Raising a lower bound with dressed operators: 4 electrons in 5 orbitals of Al₃⁺ as a chain with spacing 2.55 Å and an angle of 90°

Al₃⁺, as a chain with spacing 2.55 Å and an angle of 90°. We keep 4 electrons in 5 localized RHF/def2-SVP orbitals, and freeze the other 34. Filled in the mean field: 1 = σ(Al2–Al3), 2 = s(Al3). Empty: 3 = p(Al2), 4 = p(Al3), 5 = σ*(Al2–Al3).

Let a_p and b_p remove an up and a down electron from orbital p, and E_pq = a_p†a_q + b_p†b_q. Then H = Σ h_pq E_pq + ½ Σ (pq|rs) (E_pq E_rs − δ_qr E_ps) is defined by these rounded integrals, with h_pq = h_qp and (pq|rs) = (qp|rs) = (rs|pq). Any others are set to zero. That can drop small repulsion integrals, apart from their mean field, which we add to h. With that and the rounding, this H is only a model of the active space. Energies are in millihartree.
h11 = −1419, h22 = −1354, h33 = −990, h44 = −1144, h55 = −1013, h12 = −144, h15 = 53, h25 = 81, h34 = −54
(11|11) = 392, (11|22) = 240, (11|33) = 286, (11|44) = 239, (11|55) = 297, (22|22) = 351, (22|33) = 169, (22|44) = 314, (22|55) = 277, (33|33) = 325, (33|44) = 172, (33|55) = 223, (44|44) = 319, (44|55) = 256, (55|55) = 282
(12|12) = 16, (13|13) = 35, (14|14) = 9, (15|15) = 57, (23|23) = 2, (24|24) = 65, (25|25) = 43, (34|34) = 2, (35|35) = 12, (45|45) = 14
(11|12) = 30, (11|15) = 30, (11|25) = −51, (11|34) = 7, (22|12) = 10, (22|15) = −51, (22|25) = 10, (22|34) = −3, (33|12) = 7, (33|15) = 52, (33|25) = −32, (44|12) = 18, (44|15) = −44, (44|25) = −9, (55|12) = 15, (55|15) = −9, (55|25) = −17
(12|15) = −11, (12|25) = −20, (12|34) = 3, (13|14) = 8, (13|23) = −4, (13|24) = 12, (13|35) = 18, (13|45) = −5, (14|24) = 10, (14|35) = 2, (14|45) = −10, (15|25) = −6, (23|24) = −3, (23|35) = −3, (24|45) = −10, (25|34) = −4, (35|45) = −2

E₀ is the lowest energy of this finite-basis H for 4 electrons with total spin 0. ⟨H⟩ is linear in the moments γ_pq = ⟨E_pq⟩ and Γ(pq|rs) = ⟨E_pq E_rs⟩ − δ_qr γ_ps, the spin-free one- and two-electron reduced density matrices (RDMs). As H is real, we can take the state to be real, with γ_pq = γ_qp and Γ(pq|rs) = Γ(rs|pq) = Γ(qp|sr). Minimizing ⟨H⟩ over all values of the moments that meet a chosen set of necessary conditions is a semidefinite program, and gives a lower bound (the variational 2-RDM method, or bootstrap).

Our operators are the excitations E_pq, the triplet excitations M_pq = √6 b_p†a_q, the singlet pairs S_pq = b_q a_p + b_p a_q, the triplet pairs T_pq = √6 a_q a_p, the hole pairs S† and T†, and c_p = √2 a_p and c†. The square roots only clear fractions. Averaging a state over all directions of its spin leaves γ and Γ unchanged, so we always do so, for trial states too. Then γ and Γ determine the averages of our operators' products. Normal ordering gives
⟨E_pq†E_rs⟩ = δ_pr γ_qs + Γ(qp|rs)
⟨M_pq†M_rs⟩ = 3δ_pr γ_qs − Γ(qp|rs) − 2Γ(qs|rp)
⟨S_pq†S_rs⟩ = Γ(pr|qs) + Γ(ps|qr)
⟨T_pq†T_rs⟩ = Γ(pr|qs) − Γ(ps|qr)
For holes, add 2δ_pq w_rs + 2δ_rs w_pq − δ_ps w_rq − δ_rq w_ps to each Γ(pq|rs), where w = δ − γ.

The N-representability conditions that we impose are:
- Sum rules, two for the number of electrons and one for the total spin: Σ γ_pp = 4, Σ_r Γ(pq|rr) = 3γ_pq and Σ_r Γ(pr|rq) = 0.
- Box bounds: 0 ≤ γ_pp ≤ 2, 0 ≤ Γ(pp|qq) ≤ 4, and any other γ is within ±1 and Γ within ±2.
- ⟨A†A⟩ ≥ 0 for each single operator A above.
- The square O†O has ⟨O†O⟩ ≥ 0 for every real combination O of the operators in a chosen basis, so that their moment matrix ⟨A†B⟩ is positive semidefinite. It has a block for each type of operator, and the constant 1 counts as type E. Complete blocks give the P (S, T), Q (S†, T†) and G (E, M) conditions.

This H is small enough to diagonalize, so we do that first. To make a trial state, we take the main kets of the exact lowest state, and optimize and round their amplitudes. This trial state, which we don't normalize, gives an upper bound. In its kets, pq creates the singlet pair a_p†b_q† + a_q†b_p†, and pp creates a_p†b_p†.
ψ = 200|11 22⟩ − 33|11 44⟩ − 15|22 33⟩ − 15|22 55⟩ − 11|11 55⟩ − 6|22 34⟩ − 5|12 55⟩ − 4|12 33⟩ + 4|14 23⟩ − 4|22 44⟩ − 3|11 34⟩ − 3|12 44⟩ + 3|44 55⟩ + 2|33 44⟩
Its energy is U ≈ −3896.234, and its correlation energy, counted from its first ket, is 21. The orbitals hold 1.97, 1.94, 0.02, 0.06 and 0.02 electrons, each rounded separately. By the gap we mean U minus the lower bound, and by a gain or loss a rise or fall of the lower bound. We also solve with complete blocks beforehand, and use that bound and E₀ to judge our progress and decide when to stop.

We start with the operators that act only within orbitals {1, 2, 4, 5} or {3}:
Complete blocks: c, c†
Block E: all but E13, E23, E31, E32, E34, E35, E43 and E53
Block M: all but M13, M23, M31, M32, M34, M35, M43 and M53
Block S: all but S13, S23, S34 and S35
Block S†: all but S13†, S23†, S34† and S35†
Block T: all but T13, T23, T34 and T35
Block T†: all but T13†, T23†, T34† and T35†
The bound is then −4253.

The solver's cost grows with the size of the moment matrix, so here we add dressed operators: fixed combinations of up to 4 terms, each of which takes only one row. To find candidates, we take the matrix that each block would have if it were complete, as 1 − θ times its value at the minimizer plus θ times its value in ψ. We search it for small submatrices with a negative eigenvalue, and round the lowest eigenvectors of the most promising. There are three ways to use each: imposing only its own square, adding it to the basis as one operator, so that it can mix with the others in its block, and adding each of its terms separately. Each way includes the one before. At each step we try each candidate as one operator, and keep the one that gains most. Afterwards we compare the three ways for the winner and a random sample of the others. Choices are made before rounding, and ties or very near ties are broken arbitrarily. Gains, losses and computed bounds follow from the rounded gaps, so a very small gain or loss shows as zero. Moments, matrix entries, weights and other diagnostics are each rounded from unrounded values, so they can disagree in the last digits, or show as zero when small. Numbers are computed in floating point unless they are called proved. Proved bounds are rounded outwards, and the windows between them come from the printed numbers, as do percentages. By the minimizer we mean the optimal moments, taken near their analytic centre if they aren't unique.

The dual solution is a certificate: it writes ⟨H⟩ as the bound plus nonnegative terms, such as weighted squares. A term's slack is its value in ψ, so the slacks add up to the gap and show where the bound, or ψ, falls short. In a tight certificate, an operator's square can therefore have a large weight only if the operator nearly annihilates ψ. A certificate's split into squares isn't unique, so squares that we quote in different places can come from different splits.

Step 1. The gap is 357. We try 15 candidates, and show 6.
The minimizer has Γ(12|43) = −2 (0.01 in ψ; coefficient 6 in ⟨H⟩, counting every term with this moment) and Γ(11|34) = −2 (0.01 in ψ; coefficient 14 in ⟨H⟩). For A = S14†, B = S13† and C = S23†,
⟨A†A⟩ = 2 − γ11 − γ44 + Γ(11|44) + Γ(14|41) = 0.05
⟨A†B⟩ = −γ34 + Γ(11|34) + Γ(13|41) = −4.06, ⟨B†B⟩ = 2 − γ11 − γ33 + Γ(11|33) + Γ(13|31) = 0.02
⟨A†C⟩ = Γ(12|43) + Γ(13|42) = −4, ⟨B†C⟩ = −γ12 + Γ(12|33) + Γ(13|32) = −0.01, ⟨C†C⟩ = 2 − γ22 − γ33 + Γ(22|33) + Γ(23|32) = 0.09
So O = A + 0.7B + 0.7C has ⟨O†O⟩ = −11, against 0.1 in ψ.
θ | O | ⟨O†O⟩ | in ψ | gain from its square | as one operator | as separate terms
0.7 | E53 + 0.7 E14 − 0.7 E45 | −5.6 | 0.02 | 16 | 31 | 31
0 | M11 − M22 − M34 − M43 | −48 | 0.2 | 47 | 97 | 138
0 | M43 − 0.7 M11 − 0.7 M21 | −17 | 0.1 | 103 | 131 | 131
0 | S23 − S24 | −8.0 | 0.01 | 24 | 47 | 47
0 | S14† + 0.7 S13† + 0.7 S23† | −11 | 0.1 | 80 | 80 | 104
0 | T15 − T34 | −8.0 | 0.02 | 16 | 16 | 16
We keep M43 − 0.7 M11 − 0.7 M21. Since M21 puts an electron into the nearly full s(Al3), it nearly annihilates ψ, and its square averages to only 0.18 there.

Step 2. The gap is 226.0. We try 21 candidates, and show 6.
Terms with most slack, taking at most one from each block: 24(2 + Γ(13|24)) has 47; 16(2 + Γ(13|14)) has 31.
The off-diagonal moments that lower the minimizer's energy most, relative to ψ, are Γ(13|24) = −2 (−0.04 in ψ; coefficient 24 in ⟨H⟩), Γ(13|14) = −2 (−0.06 in ψ; coefficient 16 in ⟨H⟩) and Γ(11|34) = −2 (0.01 in ψ; coefficient 14 in ⟨H⟩).
The minimizer has Γ(13|54) = 2 (0.00 in ψ; coefficient −10 in ⟨H⟩), Γ(14|53) = −2 (0.00 in ψ; coefficient 4 in ⟨H⟩), Γ(11|55) = 0.00, Γ(15|51) = 0.00, Γ(33|44) = 0.01 and Γ(34|43) = 0.01. For O = T15 − T34,
⟨O†O⟩ = [Γ(11|55) − Γ(15|51)] + [Γ(33|44) − Γ(34|43)] − 2[Γ(13|54) − Γ(14|53)] = 0.00 + 0.00 − 8.00 = −8.00, against 0.02 in ψ.
θ | O | ⟨O†O⟩ | in ψ | gain from its square | as one operator | as separate terms
0.7 | E11 − E22 + E34 + E43 | −15 | 0.2 | 16.3 | 52.0 | 90.4
0 | E13 − 0.8 E45 + 0.5 E42 | −4.7 | 0.47 | 29.0 | 124.1 | 124.1
0 | E13 + 0.6 E42 | −1.7 | 0.66 | 33.1 | 124.1 | 124.1
0 | S34 − S55 | −7.9 | 0.02 | 7.9 | 55.4 | 55.4
0 | T15 − T34 | −8.0 | 0.02 | 16.0 | 16.0 | 16.0
0.7 | T13† + T14† + 0.9 T24† − 0.8 T23† | −20 | 0.3 | 34.8 | 35.8 | 54.3
We keep E13 − 0.8 E45 + 0.5 E42. Since E45 takes an electron from the nearly empty σ*(Al2–Al3), it nearly annihilates ψ, and its square averages to only 0.019 there.

Step 3. The gap is 101.9. We try 19 candidates, and show 6.
Slack in each block or other part of the certificate, leaving out any that rounds to zero: box bounds 86, E 8, M 1, S 2, S† 2, c 3.
Off the diagonal, the energy is lowered most by Γ(25|34) = 2 (0.00 in ψ; coefficient −8 in ⟨H⟩), Γ(25|43) = 2 (0.00 in ψ; coefficient −8 in ⟨H⟩), γ12 = 0.06 (0.02 in ψ; coefficient −288 in ⟨H⟩) and Γ(23|24) = 2 (−0.03 in ψ; coefficient −6 in ⟨H⟩).
The minimizer has Γ(25|34) = 2 (0.00 in ψ; coefficient −8 in ⟨H⟩), γ33 = 0.12, γ55 = 0.03, Γ(25|52) = 0.00 and Γ(34|43) = 0.01. For O = E25 − E43,
⟨O†O⟩ = [γ55 + Γ(25|52)] + [γ33 + Γ(34|43)] − 2Γ(25|34) = 0.03 + 0.13 − 4.00 = −3.84, against 0.02 in ψ.
θ | O | ⟨O†O⟩ | in ψ | gain from its square | as one operator | as separate terms
0 | E25 − E43 | −3.8 | 0.02 | 15.4 | 61.0 | 61.0
0 | E25 − 0.7 E34 − 0.7 E43 | −5.4 | 0.05 | 31.0 | 60.3 | 62.5
0 | S22† − S34† + 0.5 S55† | −9.3 | 2.9 | 14.0 | 24.2 | 24.2
0.7 | S22† − 0.5 S34† | −3.3 | 0.66 | 10.0 | 24.2 | 24.2
0 | T13 + T24 + T35 + T45 | −23 | <0.1 | 25.8 | 30.2 | 39.0
0.7 | T24† + 0.8 T13† − 0.6 T23† | −7.6 | 0.19 | 18.5 | 19.1 | 34.5
We keep E25 − E43.

Step 4. The gap is 40.9. We try 17 candidates, and show 4.
Terms with most slack: 6.0(2 − Γ(23|24)) has 12; 4.0(2 + Γ(14|53)) has 8; 4.0(2 − Γ(35|45)) has 8.
Off the diagonal, the energy is lowered most by Γ(23|24) = 2 (−0.03 in ψ; coefficient −6 in ⟨H⟩), γ12 = 0.06 (0.02 in ψ; coefficient −288 in ⟨H⟩) and Γ(14|53) = −2 (0.00 in ψ; coefficient 4 in ⟨H⟩).
The minimizer has Γ(14|53) = −2 (0.00 in ψ; coefficient 4 in ⟨H⟩), Γ(35|45) = 2 (0.01 in ψ; coefficient −4 in ⟨H⟩), γ44 = 0.09, γ55 = 0.03, Γ(14|41) = −0.07, Γ(14|45) = 0.01, Γ(35|53) = −0.02 and Γ(45|54) = −0.01. For O = E35 + 0.7 E14 − 0.7 E54,
⟨O†O⟩ = [γ55 + Γ(35|53)] + 0.49[γ44 + Γ(14|41)] + 0.49[γ44 + Γ(45|54)] + 1.4Γ(14|53) − 1.4Γ(35|45) − 0.98Γ(14|45) = 0.01 + 0.01 + 0.04 − 2.80 − 2.80 − 0.01 = −5.55, against 0.04 in ψ.
θ | O | ⟨O†O⟩ | in ψ | gain from its square | as one operator | as separate terms
0 | E14 + E35 | −4.0 | 0.03 | 7.9 | 16.0 | 16.0
0 | E35 + 0.7 E14 − 0.7 E54 | −5.6 | 0.04 | 15.9 | 16.0 | 16.0
0 | S34 − S55 | −7.9 | 0.02 | 7.9 | 29.7 | 29.7
0 | T15† − 0.4 T34† − 0.3 T12† | −0.60 | 1.0 | 0.5 | 3.1 | 3.1
We keep S34 − S55.

If a square averages to −v at the minimizer, forcing it up to zero should raise the bound by about kv²/2, where k is its stiffness. A new operator often gains more than that, since it allows other squares too. One extra solve gives the stiffness of every square: 1/k = gᵀ(∇²Φ)⁻¹g, where g is the gradient of that average with respect to the independent moments, and Φ = −μ Σ log det is the interior-point solver's barrier, summed over the blocks and scalar inequalities, at the central path's point with μ = gap/200. These estimates can be a poor guide, so we leave them out at steps where box bounds account for much of the gap, and out of a step's table if that has an estimate far above the gap.

Step 5. The gap is 11.21. We try 14 candidates, and show 4.
Slack by part: E 6.8, M 1.2, S 2.1, S† 0.8, T 0.3.
Terms with most slack: the square of E13 + 0.53 E24 + 0.26 E42 − 0.13 E54 + … with weight 47 has 3.5; the square of S33 + 0.42 S34 + 0.32 S55 + 0.26 S15 + … with weight 32 has 1.6.
Off the diagonal, the energy is lowered most by γ12 = 0.05 (0.02 in ψ; coefficient −288 in ⟨H⟩), Γ(13|24) = −0.33 (−0.04 in ψ; coefficient 24 in ⟨H⟩) and Γ(13|13) = −0.28 (−0.15 in ψ; coefficient 35 in ⟨H⟩).
The minimizer has Γ(25|43) = 0.33 (0.00 in ψ; coefficient −8 in ⟨H⟩), Γ(23|45) = −0.16 (0.00 in ψ; coefficient 0 in ⟨H⟩), Γ(22|44) = 0.03, Γ(24|42) = −0.02, Γ(33|55) = 0.02 and Γ(35|53) = −0.01. For O = T24 + T35,
⟨O†O⟩ = [Γ(22|44) − Γ(24|42)] + [Γ(33|55) − Γ(35|53)] + 2[Γ(23|45) − Γ(25|43)] = 0.05 + 0.03 − 0.98 = −0.90, against 0.011 in ψ.
θ | O | ⟨O†O⟩ | in ψ | k | kv²/2 | gain from its square | as one operator | as separate terms
0 | E25 − 0.9 E34 | −0.49 | 0.055 | 16 | 1.9 | 1.25 | 2.24 | 2.24
0.7 | E25 − 0.8 E34 + 0.3 E33 | −0.48 | 0.040 | 21 | 2.4 | 1.45 | 2.24 | 2.24
0 | T24 + T35 | −0.90 | 0.011 | 2.3 | 0.93 | 0.88 | 0.94 | 0.94
0 | T24† + 0.6 T23† + 0.5 T14† | −0.066 | 0.063 | 59 | 0.13 | 0.22 | 0.28 | 0.28
We keep E25 − 0.9 E34.

Step 6. The gap is 8.97. We try 17 candidates, and show 5.
The minimizer has Γ(14|32) = −0.035 (−0.003 in ψ; coefficient 0 in ⟨H⟩) and Γ(13|41) = −0.040 (−0.005 in ψ; coefficient 16 in ⟨H⟩). For A = S13†, B = S24† and C = S14†,
⟨A†A⟩ = 2 − γ11 − γ33 + Γ(11|33) + Γ(13|31) = 0.04
⟨A†B⟩ = Γ(12|34) + Γ(14|32) = −0.048, ⟨B†B⟩ = 2 − γ22 − γ44 + Γ(22|44) + Γ(24|42) = 0.02
⟨A†C⟩ = −γ34 + Γ(11|34) + Γ(13|41) = −0.06, ⟨B†C⟩ = −γ12 + Γ(12|44) + Γ(14|42) = −0.03, ⟨C†C⟩ = 2 − γ11 − γ44 + Γ(11|44) + Γ(14|41) = 0.07
So O = A + B + 0.8C has ⟨O†O⟩ = −0.14, against 0.021 in ψ.
θ | O | ⟨O†O⟩ | in ψ | k | kv²/2 | gain from its square | as one operator | as separate terms
0 | E24 + 0.8 E13 + 0.3 E31 + 0.3 E42 | −0.13 | 0.13 | 200 | 1.7 | 1.28 | 3.96 | 3.96
0.7 | S24 + 0.8 S13 − 0.5 S23 | −0.093 | 0.0022 | 100 | 0.43 | 0.46 | 0.62 | 0.70
0 | S13† + S24† + 0.8 S14† | −0.14 | 0.021 | 58 | 0.57 | 0.51 | 0.55 | 0.55
0 | T34 + 0.1 T12 | −0.076 | 0.037 | 290 | 0.84 | 0.69 | 0.83 | 0.83
0.7 | T34 + 0.05 T12 | −0.052 | 0.0056 | 870 | 1.2 | 0.64 | 0.83 | 0.83
We keep E24 + 0.8 E13 + 0.3 E31 + 0.3 E42. To see why E24 and E42 go together, note that E24|11 44⟩ = E42|11 22⟩. These kets have amplitudes −33 and 200 in ψ, so they cancel in E24 + 0.17 E42. Its square averages to 0.0018 in ψ, against 0.054 for E24 alone.

Step 7. The gap is 5.01. We try 19 candidates, and show 5.
Slack by part: E 2.4, M 1.1, S 0.8, S† 0.5, T 0.2.
The minimizer has Γ(12|33) = 0.036 (0.007 in ψ; coefficient 14 in ⟨H⟩) and Γ(13|32) = −0.024 (−0.005 in ψ; coefficient −8 in ⟨H⟩). For A = T13, B = T23 and C = T14,
⟨A†A⟩ = Γ(11|33) − Γ(13|31) = 0.017
⟨A†B⟩ = Γ(12|33) − Γ(13|32) = 0.059, ⟨B†B⟩ = Γ(22|33) − Γ(23|32) = 0.08
⟨A†C⟩ = Γ(11|34) − Γ(13|41) = 0.060, ⟨B†C⟩ = Γ(12|43) − Γ(13|42) = −0.01, ⟨C†C⟩ = Γ(11|44) − Γ(14|41) = 0.20
So O = A − 0.6B − 0.3C has ⟨O†O⟩ = −0.047, against 0.012 in ψ.
θ | O | ⟨O†O⟩ | in ψ | k | kv²/2 | gain from its square | as one operator | as separate terms
0.7 | E23 − 0.8 E24 + 0.6 E13 − 0.1 E42 | −0.042 | 0.0018 | 330 | 0.29 | 0.37 | 0.61 | 0.61
0.7 | M14 − 0.9 M23 − 0.8 M13 | −0.10 | 0.006 | 34 | 0.17 | 0.21 | 0.29 | 0.30
0 | M14 − 0.9 M13 − 0.8 M23 + 0.4 M53 | −0.14 | 0.016 | 28 | 0.27 | 0.26 | 0.32 | 0.34
0 | T13 − 0.6 T23 − 0.3 T14 | −0.047 | 0.012 | 440 | 0.49 | 0.55 | 0.68 | 0.69
0.7 | T13 − 0.6 T23 + 0.5 T24 − 0.2 T14 | −0.065 | 0.0018 | 130 | 0.27 | 0.27 | 0.68 | 0.69
We keep T13 − 0.6 T23 − 0.3 T14.

Step 8. The gap is 4.33. We try 17 candidates, and show 5.
The minimizer has Γ(34|55) = 0.032 (0.000 in ψ; coefficient 0 in ⟨H⟩) and Γ(44|55) = 0.024 (0.001 in ψ). For A = M45, B = M35, C = M53 and D = M54,
⟨A†A⟩ = 3γ55 − 2Γ(44|55) − Γ(45|54) = 0.053
⟨A†B⟩ = −2Γ(34|55) − Γ(35|54) = −0.048, ⟨B†B⟩ = 3γ55 − 2Γ(33|55) − Γ(35|53) = 0.08
⟨A†C⟩ = −3Γ(35|45) = −0.049, ⟨B†C⟩ = −3Γ(35|35) = −0.06, ⟨C†C⟩ = 3γ33 − 2Γ(33|55) − Γ(35|53) = 0.10
⟨A†D⟩ = −3Γ(45|45) = −0.096, ⟨B†D⟩ = −3Γ(35|45) = −0.05, ⟨C†D⟩ = 3γ34 − 2Γ(34|55) − Γ(35|54) = 0.05, ⟨D†D⟩ = 3γ44 − 2Γ(44|55) − Γ(45|54) = 0.19
So O = A + 0.8B + 0.5C + 0.5D has ⟨O†O⟩ = −0.11, against 0.033 in ψ.
θ | O | ⟨O†O⟩ | in ψ | k | kv²/2 | gain from its square | as one operator | as separate terms
0 | E23 + 0.6 E13 − 0.6 E24 | −0.025 | 0.012 | 570 | 0.18 | 0.14 | 0.46 | 0.46
0 | M45 + 0.8 M35 + 0.5 M53 + 0.5 M54 | −0.11 | 0.033 | 86 | 0.52 | 0.40 | 0.47 | 0.48
0 | S24 + S35 + 0.9 S13 | −0.078 | 0.0067 | 3.4 | 0.01 | 0.01 | 0.40 | 0.51
0.7 | S35 + 0.8 S13 + 0.8 S24 | −0.063 | 0.0046 | 5.3 | 0.01 | 0.01 | 0.43 | 0.51
0.7 | T35 − 0.7 T45 | −0.039 | 0.0006 | 510 | 0.39 | 0.19 | 0.28 | 0.28
We keep M45 + 0.8 M35 + 0.5 M53 + 0.5 M54.

Step 9. The gap is 3.86. We try 17 candidates, and show 6.
Terms with most slack: the square of E22 + E44 − 0.82 E15 − 1.99 + … with weight 90 has 0.7; the square of S12† + 0.92 S11† + 0.82 S22† − 0.48 S15† + … with weight 17 has 0.37.
The minimizer has Γ(34|43) = 0.007 (0.001 in ψ; coefficient 2 in ⟨H⟩) and Γ(13|24) = −0.09 (−0.04 in ψ; coefficient 24 in ⟨H⟩). For A = T34 and B = T12,
⟨A†A⟩ = Γ(33|44) − Γ(34|43) = 0
⟨A†B⟩ = Γ(13|24) − Γ(14|23) = −0.20, ⟨B†B⟩ = Γ(11|22) − Γ(12|21) = 5.64
So O = A + 0.04B has ⟨O†O⟩ = −0.0070, against 0.0028 in ψ.
θ | O | ⟨O†O⟩ | in ψ | k | kv²/2 | gain from its square | as one operator | as separate terms
0 | E23 + 0.9 E45 − 0.4 E53 − 0.3 E24 | −0.058 | 0.019 | 39 | 0.07 | 0.07 | 0.28 | 0.42
0.7 | E23 + 0.6 E45 + 0.5 E14 − 0.4 E53 | −0.045 | 0.0091 | 85 | 0.09 | 0.10 | 0.28 | 0.42
0 | M23 + 0.9 M45 + 0.5 M54 | −0.059 | 0.035 | 7.8 | 0.01 | 0.01 | 0.04 | 0.04
0 | S24 + 0.6 S13 − 0.5 S23 | −0.022 | 0.0019 | 190 | 0.05 | 0.06 | 0.09 | 0.17
0.7 | T34 + 0.5 T25 | −0.062 | 0.012 | 29 | 0.06 | 0.06 | 0.16 | 0.16
0 | T34 + 0.04 T12 | −0.0070 | 0.0028 | 1500 | 0.04 | 0.04 | 0.16 | 0.16
We keep E23 + 0.9 E45 − 0.4 E53 − 0.3 E24.

Step 10. The gap is 3.58. We try 15 candidates, and show 6.
Slack by part: E 1.38, M 0.88, S 0.53, S† 0.40, T 0.39.
Off the diagonal, the energy is lowered most by γ12 = 0.025 (0.016 in ψ; coefficient −288 in ⟨H⟩), γ25 = −0.015 (0.000 in ψ; coefficient 162 in ⟨H⟩), Γ(25|25) = −0.15 (−0.11 in ψ; coefficient 43 in ⟨H⟩) and γ34 = 0.025 (0.011 in ψ; coefficient −108 in ⟨H⟩).
The minimizer has Γ(15|33) = −0.009 (0.000 in ψ; coefficient 104 in ⟨H⟩), Γ(13|35) = −0.006 (0.000 in ψ; coefficient 36 in ⟨H⟩), Γ(11|33) = 0.015, Γ(13|31) = −0.007, Γ(33|55) = 0.007 and Γ(35|53) = −0.004. For O = S35 + 0.9 S13,
⟨O†O⟩ = [Γ(33|55) + Γ(35|53)] + 0.81[Γ(11|33) + Γ(13|31)] + 1.8[Γ(13|35) + Γ(15|33)] = 0.0030 + 0.0065 − 0.0270 = −0.0175, against 0.0016 in ψ.
θ | O | ⟨O†O⟩ | in ψ | k | kv²/2 | gain from its square | as one operator | as separate terms
0 | M13 + M24 − 0.16 M42 − 0.1 M31 | −0.028 | 0.015 | 18 | 0.01 | 0.01 | 0.20 | 0.21
0 | S24 − S35 | −0.037 | 0.0037 | 47 | 0.03 | 0.04 | 0.06 | 0.06
0 | S35 + 0.9 S13 | −0.018 | 0.0016 | 1100 | 0.18 | 0.27 | 0.38 | 0.44
0.7 | S35 − 0.7 S24 + 0.5 S13 | −0.037 | 0.0017 | 87 | 0.06 | 0.07 | 0.32 | 0.44
0 | S11† + 0.1 S33† + 0.1 S34† + 0.1 S55† | −0.010 | 0.011 | 890 | 0.04 | 0.06 | 0.47 | 0.47
0 | T24 + 0.8 T35 − 0.5 T23 − 0.2 T14 | −0.036 | 0.0025 | 63 | 0.04 | 0.05 | 0.07 | 0.17
We keep S11† + 0.1 S33† + 0.1 S34† + 0.1 S55†. Note that S11†|22 55⟩ = S55†|11 22⟩. These kets have amplitudes −15 and 200 in ψ, so they cancel in S11† + 0.075 S55†. Its square averages to 0.030 in ψ, against 0.053 for S11† alone.

Step 11. The gap is 3.11. We try 12 candidates, and show 5.
The minimizer has Γ(25|43) = 0.014 (0.000 in ψ; coefficient −8 in ⟨H⟩) and Γ(23|45) = 0.012 (0.000 in ψ; coefficient 0 in ⟨H⟩). For A = S35, B = S24 and C = S13,
⟨A†A⟩ = Γ(33|55) + Γ(35|53) = 0.003
⟨A†B⟩ = Γ(23|45) + Γ(25|43) = 0.026, ⟨B†B⟩ = Γ(22|44) + Γ(24|42) = 0.003
⟨A†C⟩ = Γ(13|35) + Γ(15|33) = −0.016, ⟨B†C⟩ = Γ(12|34) + Γ(14|32) = 0.001, ⟨C†C⟩ = Γ(11|33) + Γ(13|31) = 0.01
So O = A − 0.9B + 0.5C has ⟨O†O⟩ = −0.056, against 0.0027 in ψ.
θ | O | ⟨O†O⟩ | in ψ | k | kv²/2 | gain from its square | as one operator | as separate terms
0.7 | E24 − 0.8 E23 − 0.5 E13 + 0.14 E42 | −0.0044 | 0.0014 | 2500 | 0.02 | 0.04 | 0.19 | 0.19
0 | S24 − S35 | −0.045 | 0.0037 | 55 | 0.06 | 0.06 | 0.07 | 0.07
0 | S35 + 0.9 S13 | −0.019 | 0.0016 | 1500 | 0.27 | 0.34 | 0.42 | 0.48
0 | S35 − 0.9 S24 + 0.5 S13 | −0.056 | 0.0027 | 53 | 0.08 | 0.09 | 0.34 | 0.48
0.7 | S35 − 0.9 S24 | −0.041 | 0.0030 | 68 | 0.06 | 0.06 | 0.07 | 0.07
We keep S35 + 0.9 S13.

Step 12. The gap is 2.691. We try 14 candidates, and show 6.
The minimizer has Γ(14|32) = −0.011 (−0.003 in ψ; coefficient 0 in ⟨H⟩) and Γ(14|23) = 0.12 (0.08 in ψ; coefficient 0 in ⟨H⟩). For A = E14, B = E23 and C = E32,
⟨A†A⟩ = γ44 + Γ(14|41) = 0.0132
⟨A†B⟩ = Γ(14|32) = −0.0112, ⟨B†B⟩ = γ33 + Γ(23|32) = 0.0108
⟨A†C⟩ = Γ(14|23) = 0.116, ⟨B†C⟩ = Γ(23|23) = −0.006, ⟨C†C⟩ = γ22 + Γ(23|32) = 1.91
So O = A + 0.8B − 0.06C has ⟨O†O⟩ = −0.0043, against 0.0022 in ψ.
θ | O | ⟨O†O⟩ | in ψ | k | kv²/2 | gain from its square | as one operator | as separate terms
0 | E14 + 0.8 E23 − 0.06 E32 | −0.0043 | 0.0022 | 1700 | 0.016 | 0.017 | 0.086 | 0.140
0 | S24 − 0.5 S23 + 0.4 S13 − 0.4 S35 | −0.014 | 0.0017 | 310 | 0.030 | 0.044 | 0.099 | 0.115
0.7 | S24 − 0.8 S35 − 0.4 S23 | −0.013 | 0.0016 | 340 | 0.029 | 0.041 | 0.096 | 0.115
0 | S24 − 0.6 S35 − 0.5 S23 | −0.012 | 0.0019 | 500 | 0.036 | 0.051 | 0.104 | 0.115
0.7 | T24 − 0.4 T23 − 0.3 T13 − 0.1 T14 | −0.010 | 0.0010 | 1000 | 0.050 | 0.058 | 0.093 | 0.093
0 | T24 − 0.9 T13 − 0.4 T45 | −0.013 | 0.0034 | 430 | 0.036 | 0.049 | 0.093 | 0.093
We keep S24 − 0.6 S35 − 0.5 S23.

With 12 dressed operators, the bound is −3898.821 and the gap is 2.587. We stop here to keep the program small. The operators' squares alone would leave a gap of 134.4, and their separate terms (16 new operators) would leave 2.394.
For comparison, a greedy search with up to 12 plain operators picks these, with the gap after each: E13 → 159.0; E43 → 58.8; S34 → 30.1; M43 → 11.21; E31 → 6.59; E34 → 5.01; M34 → 4.37; S34† → 3.97; E23 → 3.68; S13 → 3.28; S35 → 2.952; E53 → 2.749.

Completing every block, which gives all of P, Q and G, would leave a gap of 2.029. Adding the T1 and T2 conditions as well, ⟨O†O + OO†⟩ ≥ 0 for every cubic O, would leave 0.280.

The sum-of-squares certificate for the conditions that we chose, rounded to rational numbers and verified in exact arithmetic, proves E₀ ≥ −3898.822. These are some of its main squares:
weight | operator | slack
86 | E24 + 0.38 E14 + 0.16 E42 − 0.14 E23 + … | 0.19
79 | E44 + E22 − 0.84 E15 − 1.92 + … | 0.61
65 | S55 + 0.24 S34 − 0.11 S15 − 0.09 S33 + … | 0.18
41 | E13 + 0.25 E24 + 0.21 E23 − 0.12 E45 + … | 0.13
35 | S22† + 0.35 S12† − 0.32 S15† + 0.17 S11† + … | 0.20
12 | S44 − 0.69 S34 + 0.69 S55 + 0.21 S22 + … | 0.03
The sum E22 + E44 counts the electrons in s(Al3) and p(Al3) together, and that number fluctuates much less than its parts: its variance is 0.018 in ψ, against 0.11 for E44 alone.

With the trial state, we have proved −3898.822 ≤ E₀ ≤ −3896.234, a window of 2.588, or 12% of ψ's correlation energy. Our earlier diagonalization gave E₀ ≈ −3896.507, so the lower bound is off by 2.315 and the upper by 0.273.